Two electrons in He₅⁸⁺, with neighbouring nuclei 0.4 bohr apart

Nuclei of charges 2, 2, 2, 2 and 2 are fixed in that order on a line, 0.4 bohr apart. In atomic units and in the continuum, an electron has h = −∇²/2 − Σ Zₖ/rₖ. Bound the lowest level E of H = h₁ + h₂ + 1/r₁₂.

Final and intermediate bounds are rounded outwards (lower ones down, upper ones up). Gaps come from the printed bounds.

1. The united atom. Sharing the kinetic energy and the repulsion as 1/5, 1/5, 1/5, 1/5, 1/5 makes H an average of ions of charge 10. Their bare ground state has ⟨r₁₂⟩ = 7/32, so Bazley's projection gives E ≥ −100 + min(32/7, 75/2) = −668/7 ≥ −95.43.

2. The two lowest levels e₁ and e₂ of h. With K = (κ² − ∇²)/2, each 1/rₖ is K/κ on e^(−κrₖ) and at most K/(2κ) on its K-orthogonal complement (Coulomb Sturmians). In K's inner product their normalized overlap is S = (1 + κd)e^(−κd) at distance d. So h's nth level is at least −κ²/2 if Σ Zₖ + λₙ ≤ 2κ, where λₙ is the nth largest eigenvalue of SₖₗZₗ.
At κ = 6.51, S is at most 0.2667 (d = 0.4), 0.0340 (d = 0.8), 0.0036 (d = 1.2) and 0.0004 (d = 1.6), and λ₁ is at most the largest row sum with the weights 0.54, 0.88, 1, 0.88, 0.54:
nuclei 1 and 5: 2 + (1.76·0.2667 + 2·0.0340 + 1.76·0.0036 + 1.08·0.0004)/0.54 ≤ 3.008
nuclei 2 and 4: 2 + (3.08·0.2667 + 1.76·0.0340 + 1.08·0.0036)/0.88 ≤ 3.006
nucleus 3: 2 + 3.52·0.2667 + 2.16·0.0340 ≤ 3.013
As 10 + 3.013 ≤ 2·6.51, e₁ ≥ −6.51²/2 ≥ −21.20.
At κ = 6.47, S, rounded up by less than 0.001, is 0.270, 0.035, 0.004 and 0.001, and by interlacing λ₂ is at most the largest absolute row sum after subtracting 0.034 from every S:
nuclei 1 and 5: 2·0.966 + 2·0.236 + 2·0.001 + 2·0.031 + 2·0.034 = 2.536
nuclei 2 and 4: 2·0.966 + 4·0.236 + 2·0.001 + 2·0.031 = 2.94
nucleus 3: 2·0.966 + 4·0.236 + 4·0.001 = 2.88
As 10 + 2.94 ≤ 2·6.47, e₂ ≥ −20.94. Without repulsion, E ≥ −2·21.20 = −42.4.

3. Projecting on the unknown orbital. With Δ = e₂ − e₁, the dipole sum rule limits each coordinate's variance in h's ground state to 1/(2Δ), so ⟨r₁₂⟩ ≤ √(3/Δ) for two electrons in it. Bazley's bound 2e₁ + min(√(Δ/3), Δ) rises with both levels, so their lower bounds may stand in.
E ≥ −2·21.20 + min(√(0.26/3), 0.26) = −42.14.

4. A trial state. Put both electrons in (1 + s)e^(−s) at nucleus 3, with s = 4.6r. Its kinetic energy is (3/14)·4.6², its self-repulsion is (5373/12544)·4.6, and its potential is 4.6·v(s), with v = 1/s − (1/s + 19/14 + 5s/7 + s²/7)e^(−2s).
Charge 2 at the centre: v = 9/14.
Charge 4 at distance 0.4: s = 1.84 and v ≥ 0.45018.
Charge 4 at distance 0.8: s = 3.68 and v ≥ 0.26779.
So E ≤ (3/7)·4.6² − 9.2·(2·(9/14) + 4·0.45018 + 4·0.26779) + (5373/12544)·4.6 ≤ −27.21.

Result: −42.14 ≤ E ≤ −27.21. Relative to the trial state's total binding, 27.21, the gaps are 251% (united atom), 55.8% (no repulsion) and 54.9% (sum rule). A Gaussian basis gives e₁ ≈ −15.41 and e₂ ≈ −11.98 (uncertified), with which step 3 would give −29.75.